Supersymmetric fermions on a graph of six sites and seven bonds

Spinless fermions may not occupy both ends of a bond, and the bonds are 1–2, 1–3, 2–3, 2–4, 3–5, 4–5, 4–6. Pᵢ projects on the states with all neighbours of i empty, and H = Σᵢ λᵢ²Pᵢ + Σ λᵢλⱼ(Pᵢc†ᵢcⱼPⱼ + h.c.), the second sum over bonds. Find the lowest eigenvalue E₀, and the particle numbers N at which it occurs, for
  (a) λ = (1, 3, 2, 3, 2, 2)
  (b) λ = (2, 2, 2, 1, 1, 1)
  (c) λ = (1, 1, 1, 1, 1, 2)
  (d) λ = (2, 1, 2, 1, 1, 1)

(a) Q = Σ λᵢcᵢPᵢ has Q² = 0 and QQ† + Q†Q = H. So H ≥ 0, and Q pairs every state of positive energy with one of the other parity. Counting configurations by N gives Witten's index 1 − 6 + 8 − 2 = 1, so E₀ = 0. With kets listing the occupied sites, created in ascending order, Q|i⟩ = λᵢ|∅⟩ and
  Q|14⟩ = −3|1⟩ + |4⟩; Q|15⟩ = −2|1⟩ + |5⟩; Q|16⟩ = −2|1⟩ + |6⟩; Q|25⟩ = −2|2⟩ + 3|5⟩; Q|26⟩ = −2|2⟩ + 3|6⟩; Q|34⟩ = −3|3⟩ + 2|4⟩; Q|36⟩ = −2|3⟩ + 2|6⟩; Q|56⟩ = −2|5⟩ + 2|6⟩
  Q|156⟩ = 2|15⟩ − 2|16⟩ + |56⟩; Q|256⟩ = 2|25⟩ − 2|26⟩ + 3|56⟩
On N = 1 to 3, Q has the ranks 1, 5, 2, whatever the λ, as rescaling each ket by the product of its λᵢ shows. A sector has as many zero-energy states as configurations, minus the ranks of Q into it and out of it. At N = 2 the number of zero-energy states is 8 − 5 − 2 = 1, namely −24|14⟩ + 17|15⟩ + 19|16⟩ − 3|25⟩ + 3|26⟩ + 12|34⟩ − 18|36⟩ + 4|56⟩. On that state Q gives the coefficients 72 − 34 − 38 on |1⟩, 6 − 6 on |2⟩, −36 + 36 on |3⟩, −24 + 24 on |4⟩, 17 − 9 − 8 on |5⟩, 19 + 9 − 36 + 8 on |6⟩, and Q† gives 34 − 38 + 4 on |156⟩, −6 − 6 + 12 on |256⟩. All these sums vanish. So E₀ = 0, and it occurs only at N = 2.

(b) Now
  Q|14⟩ = −|1⟩ + 2|4⟩; Q|15⟩ = −|1⟩ + 2|5⟩; Q|16⟩ = −|1⟩ + 2|6⟩; Q|25⟩ = −|2⟩ + 2|5⟩; Q|26⟩ = −|2⟩ + 2|6⟩; Q|34⟩ = −|3⟩ + 2|4⟩; Q|36⟩ = −|3⟩ + 2|6⟩; Q|56⟩ = −|5⟩ + |6⟩
  Q|156⟩ = |15⟩ − |16⟩ + 2|56⟩; Q|256⟩ = |25⟩ − |26⟩ + 2|56⟩
On N = 1 to 3, Q has the ranks 1, 5, 2. At N = 2 the number of zero-energy states is 8 − 5 − 2 = 1, namely −10|14⟩ + 3|15⟩ + 7|16⟩ − 2|25⟩ + 2|26⟩ + 10|34⟩ − 10|36⟩ + 2|56⟩. On that state Q gives the coefficients 10 − 3 − 7 on |1⟩, 2 − 2 on |2⟩, −10 + 10 on |3⟩, −20 + 20 on |4⟩, 6 − 4 − 2 on |5⟩, 14 + 4 − 20 + 2 on |6⟩, and Q† gives 3 − 7 + 4 on |156⟩, −2 − 2 + 4 on |256⟩. All these sums vanish. So E₀ = 0, and it occurs only at N = 2.

(c) Now
  Q|14⟩ = −|1⟩ + |4⟩; Q|15⟩ = −|1⟩ + |5⟩; Q|16⟩ = −2|1⟩ + |6⟩; Q|25⟩ = −|2⟩ + |5⟩; Q|26⟩ = −2|2⟩ + |6⟩; Q|34⟩ = −|3⟩ + |4⟩; Q|36⟩ = −2|3⟩ + |6⟩; Q|56⟩ = −2|5⟩ + |6⟩
  Q|156⟩ = 2|15⟩ − |16⟩ + |56⟩; Q|256⟩ = 2|25⟩ − |26⟩ + |56⟩
On N = 1 to 3, Q has the ranks 1, 5, 2. At N = 2 the number of zero-energy states is 8 − 5 − 2 = 1, namely −70|14⟩ + 12|15⟩ + 29|16⟩ − 2|25⟩ + |26⟩ + 70|34⟩ − 35|36⟩ + 5|56⟩. On that state Q gives the coefficients 70 − 12 − 58 on |1⟩, 2 − 2 on |2⟩, −70 + 70 on |3⟩, −70 + 70 on |4⟩, 12 − 2 − 10 on |5⟩, 29 + 1 − 35 + 5 on |6⟩, and Q† gives 24 − 29 + 5 on |156⟩, −4 − 1 + 5 on |256⟩. All these sums vanish. So E₀ = 0, and it occurs only at N = 2.

(d) Now
  Q|14⟩ = −|1⟩ + 2|4⟩; Q|15⟩ = −|1⟩ + 2|5⟩; Q|16⟩ = −|1⟩ + 2|6⟩; Q|25⟩ = −|2⟩ + |5⟩; Q|26⟩ = −|2⟩ + |6⟩; Q|34⟩ = −|3⟩ + 2|4⟩; Q|36⟩ = −|3⟩ + 2|6⟩; Q|56⟩ = −|5⟩ + |6⟩
  Q|156⟩ = |15⟩ − |16⟩ + 2|56⟩; Q|256⟩ = |25⟩ − |26⟩ + |56⟩
On N = 1 to 3, Q has the ranks 1, 5, 2. At N = 2 the number of zero-energy states is 8 − 5 − 2 = 1, namely −14|14⟩ + 3|15⟩ + 11|16⟩ − 2|25⟩ + 2|26⟩ + 14|34⟩ − 14|36⟩ + 4|56⟩. On that state Q gives the coefficients 14 − 3 − 11 on |1⟩, 2 − 2 on |2⟩, −14 + 14 on |3⟩, −28 + 28 on |4⟩, 6 − 2 − 4 on |5⟩, 22 + 2 − 28 + 4 on |6⟩, and Q† gives 3 − 11 + 8 on |156⟩, −2 − 2 + 4 on |256⟩. All these sums vanish. So E₀ = 0, and it occurs only at N = 2.